The best order of 8 unequal ions on a ring

8 classical particles move on a circle of radius 1: 1 of kind A (charge q = 2), 4 of kind B (charge q = 3), 2 of kind C (charge q = 4) and 1 of kind D (charge q = 6). A pair at chord distance r adds qq′/r. Find the order in the ground state, and enclose its energy E₀.

Bounds, including the cost of other orders, are rounded outwards (lower ones down, upper ones up), and the closest rival's energy down and its slack up. Percentages come from the printed bounds.

Clusters first. Each pair is best off diametrically opposite, which gives AB 4 × 3, AC 2 × 4, AD 1 × 6, BB 6 × 4.5, BC 8 × 6, BD 4 × 9, CC 1 × 8, CD 2 × 12. So E₀ ≥ 169. The sum of a triple's three such pair energies has the minimum (certified as below) ABB 12.079 (×6), ABC 14.893 (×8), ABD 20.409 (×4), ACC 18.276 (×1), ACD 24.912 (×2), BBB 15.588 (×4), BBC 19.019 (×12), BBD 25.733 (×6), BCC 23.051 (×4), BCD 30.938 (×8), CCD 36.823 (×1). Each pair lies in 6 triples, and dividing the total by 6 gives E₀ ≥ 193.81. The 70 clusters of 4, divided by 15, give 213.37. The 56 clusters of 5, divided by 20, give 229.64.

In a fixed cyclic order a pair's angle θ stays between 0 and 2π, and with r = 2 sin(θ/2) its energy has a second derivative of at least (1/8)qq′. Under shifts δ with Σqδ = 0, the pairs' Taylor terms ½ × (1/8)qq′(δ − δ′)² add up to (7/4)Σqδ², as Σq = 28. So trial angles with net torques G (per radian) bound their whole order by E ≥ E_trial − Σ (1/7)G²/q. Take ACBBCBBD at 0, 40.67, 85.91, 126.86, 172.08, 217.43, 258.89, 312.24 degrees. For each later particle, a row gives the distance, the pair energy and the torque on that particle, each calculated from the angles.
A₁ | 0.695, 11.5105095, 15.5293 | 1.3628, 4.4025469, 2.3643 | 1.7888, 3.3542468, 0.8387 | 1.9952, 4.0095728, 0.1388 | 1.8943, 3.1674762, −0.5365 | 1.5445, 3.8848287, −1.5981 | 0.8096, 14.8213132, −16.7389
C₂ | 0.7692, 15.5999118, 18.7198 | 1.3664, 8.7820722, 4.6932 | 1.8229, 8.7773273, 1.9811 | 1.9992, 6.0023991, 0.0849 | 1.8898, 6.3499335, −1.1001 | 1.3947, 17.2079335, −8.843
B₃ | 0.6996, 12.8645437, 17.2268 | 1.3662, 8.7837109, 4.6957 | 1.8237, 4.9351104, 1.111 | 1.9962, 4.5084573, 0.1383 | 1.8388, 9.7892503, −2.0943
B₄ | 0.7689, 15.6064492, 18.7368 | 1.4212, 6.3325403, 3.1349 | 1.8273, 4.9252893, 1.0957 | 1.9978, 9.0099282, −0.2117
C₅ | 0.771, 15.5640621, 18.6264 | 1.3743, 8.7317064, 4.616 | 1.8803, 12.7636592, 2.3127
B₆ | 0.7079, 12.713136, 16.7956 | 1.4723, 12.225667, 5.6201
B₇ | 0.8979, 20.0477069, 19.9519
particle | G | slack
A₁ | 0.0024 | 4.1×10⁻⁷
C₂ | −0.0066 | 1.6×10⁻⁶
B₃ | 0.0066 | 2.1×10⁻⁶
B₄ | 0.003 | 4.3×10⁻⁷
C₅ | −0.0027 | 2.6×10⁻⁷
B₆ | 0.005 | 1.2×10⁻⁶
B₇ | −0.0045 | 9.6×10⁻⁷
D₈ | −0.0032 | 2.4×10⁻⁷
The rows' pair energies sum to 45.1504941 + 62.7195774 + 40.8810726 + 35.874207 + 37.0594277 + 24.938803 + 20.0477069. The minimum for ACBBCBBD is therefore in [266.671281, 266.671289].

trial for ACBBCBBD | lower | upper | gap/E₀
equal spacing | 254 | 268 | 5.2%
equilibrium rounded to 5° | 263.7 | 267.0 | 1.2%
equilibrium rounded to 1° | 266.586 | 266.679 | 0.035%
equilibrium rounded to 0.1° | 266.6697 | 266.6715 | 0.00067%
Measured from the final upper bound, the cluster bounds leave 37%, 27%, 20% and 14%.

The closest rival, ACBCBBBD, taken at 0, 40.71, 86.19, 131.61, 176.83, 217.71, 258.95, 312.23, has the torques 0.002, 0.0065, −0.0093, 0.0125, −0.0039, −0.0014, 0.0031, −0.0096, so it can't go below its energy less its slack, 266.67278 − 0.00002 = 266.67276. Certifying all 54 orders (up to rotation and reflection) at their equilibria, in interval arithmetic, took 0.1 s. The table has the lowest 14 and the highest two.
rank | order | spacings, each to the nearest degree | E, at least
1 | ACBBCBBD | 41, 45, 41, 45, 45, 41, 53, 48 | 266.671287
2 | ACBCBBBD | 41, 45, 45, 45, 41, 41, 53, 48 | 266.67278
3 | ABCBCBBD | 36, 45, 45, 45, 45, 41, 53, 47 | 266.6816
4 | ACBBBCBD | 41, 45, 41, 41, 45, 46, 54, 48 | 266.6983
5 | ABCBBCBD | 36, 45, 45, 41, 45, 46, 54, 47 | 266.7011
6 | ABBCBCBD | 36, 41, 45, 45, 46, 46, 54, 47 | 266.7080
7 | ABCCBBBD | 36, 45, 50, 45, 41, 41, 53, 47 | 266.7164
8 | ACCBBBBD | 41, 50, 45, 41, 41, 41, 53, 48 | 266.7177
9 | ABBCCBBD | 36, 41, 45, 50, 46, 41, 53, 47 | 266.7219
10 | ACBBDBBC | 40, 45, 41, 53, 53, 41, 45, 40 | 266.7334
11 | ACBBBDBC | 40, 45, 41, 41, 53, 54, 46, 40 | 266.7522
12 | ABDBBCBC | 36, 53, 53, 41, 45, 45, 45, 40 | 266.7536
13 | ABBBCCBD | 36, 41, 41, 45, 50, 46, 54, 47 | 266.7573
14 | ABDBCBBC | 36, 53, 54, 46, 45, 41, 45, 40 | 266.775
53 | ABBBCDCB | 35, 40, 41, 46, 59, 59, 45, 35 | 267.112
54 | ABBCDCBB | 35, 41, 46, 59, 59, 46, 41, 35 | 267.123
The first equilibrium's energy is at most 266.671288. So 266.671287 ≤ E₀ ≤ 266.671288, and the ground state is ACBBCBBD. Any inequivalent order costs at least 0.0014 more, about 0.00052% of E₀.